Power iteration with two-sided bounds for the three-state quantum Potts model on an open chain of three sites

The bonds ⟨ij⟩ are 1–2, 2–3. Each site has one of three colours. A bond with equal colours has energy J, and each change of one site's colour has amplitude −h. Enclose the lowest eigenvalue E₀ for
  (a) J = −3; h = 1 on site 2 and 2 elsewhere
  (b) J = −3; h = 1
  (c) J = −2; h = 1

Bounds are rounded outwards (lower ones down, upper ones up). Percentages come from the rounded numbers as printed.

(a) No off-diagonal element is positive, so by Perron–Frobenius some ground state is nonnegative and has every symmetry. Up to the site permutation (1 3), and renaming the colours, the amplitudes (with their weights) are ψ₁ on AAA (3), ψ₂ on AAB (12), ψ₃ on ABA (6), ψ₄ on ABC (6). The weight w counts the configurations that share an amplitude. H is symmetric for the squared norm Σ wψ², and ⟨H⟩ = Σ wψ(Hψ)/Σ wψ². On the amplitudes, H acts as
  (Hψ)₁ = −6ψ₁ − 8ψ₂ − 2ψ₃
  (Hψ)₂ = −2ψ₁ − 6ψ₂ − 2ψ₃ − 3ψ₄
  (Hψ)₃ = −ψ₁ − 4ψ₂ − ψ₃ − 4ψ₄
  (Hψ)₄ = −6ψ₂ − 4ψ₃

For any positive ψ, E₀ lies between the least and the greatest ratio Hψ/ψ (Collatz–Wielandt), taken entry by entry. A well-chosen constant minus H amplifies the ground state. Apply −2 − H repeatedly, removing common factors. Each row gives valid bounds, rounded outwards, with the first entry that sets each, and the best are kept:
ψ | Hψ | least ratio | greatest ratio
(1, 1, 1, 1) | (−16, −13, −10, −10) | −16.0000 (ψ₁) | −10.0000 (ψ₃)
(14, 11, 8, 8) | (−188, −134, −98, −98) | −13.4286 (ψ₁) | −12.1818 (ψ₂)
(80, 56, 41, 41) | (−1010, −701, −509, −500) | −12.6250 (ψ₁) | −12.1951 (ψ₄)
(850, 589, 427, 418) | (−10666, −7342, −5305, −5242) | −12.5483 (ψ₁) | −12.4238 (ψ₃)
The last ψ has ⟨H⟩ = −105829902/8472870 ≤ −12.4904.

Hence −12.5483 ≤ E₀ ≤ −12.4904, a gap of 0.89% of the trial energy's depth below the best unsymmetrized configuration (at −6). Numerically (uncertified) E₀ ≈ −12.4906, so the lower bound has over 99% of the slack.

(b) Now
  (Hψ)₁ = −6ψ₁ − 4ψ₂ − 2ψ₃
  (Hψ)₂ = −ψ₁ − 5ψ₂ − ψ₃ − 2ψ₄
  (Hψ)₃ = −ψ₁ − 2ψ₂ − ψ₃ − 2ψ₄
  (Hψ)₄ = −4ψ₂ − 2ψ₃

Apply −2 − H repeatedly:
ψ | Hψ | least ratio | greatest ratio
(1, 1, 1, 1) | (−12, −9, −6, −6) | −12.0000 (ψ₁) | −6.0000 (ψ₃)
(10, 7, 4, 4) | (−96, −57, −36, −36) | −9.6000 (ψ₁) | −8.1428 (ψ₂)
(76, 43, 28, 28) | (−684, −375, −246, −228) | −9.0000 (ψ₁) | −8.1428 (ψ₄)
(532, 289, 190, 172) | (−4728, −2511, −1644, −1536) | −8.9303 (ψ₄) | −8.6526 (ψ₃)
The last ψ has ⟨H⟩ = −19713348/2245428 ≤ −8.7793.

Hence −8.9303 ≤ E₀ ≤ −8.7793, a gap of 5.4% of the trial energy's depth below the best unsymmetrized configuration (at −6). Numerically E₀ ≈ −8.7811, so the lower bound has 99% of the slack.

(c) Now
  (Hψ)₁ = −4ψ₁ − 4ψ₂ − 2ψ₃
  (Hψ)₂ = −ψ₁ − 4ψ₂ − ψ₃ − 2ψ₄
  (Hψ)₃ = −ψ₁ − 2ψ₂ − ψ₃ − 2ψ₄
  (Hψ)₄ = −4ψ₂ − 2ψ₃

Apply −1 − H repeatedly:
ψ | Hψ | least ratio | greatest ratio
(1, 1, 1, 1) | (−10, −8, −6, −6) | −10.0000 (ψ₁) | −6.0000 (ψ₃)
(9, 7, 5, 5) | (−74, −52, −38, −38) | −8.2223 (ψ₁) | −7.4285 (ψ₂)
(65, 45, 33, 33) | (−506, −344, −254, −246) | −7.7847 (ψ₁) | −7.4545 (ψ₄)
(441, 299, 221, 213) | (−3402, −2284, −1686, −1638) | −7.7143 (ψ₁) | −7.6289 (ψ₃)
The last ψ has ⟨H⟩ = −17024838/2221515 ≤ −7.6636.

Hence −7.7143 ≤ E₀ ≤ −7.6636, a gap of 1.4% of the trial energy's depth below the best unsymmetrized configuration (at −4). Numerically E₀ ≈ −7.6638, so the lower bound has over 99% of the slack.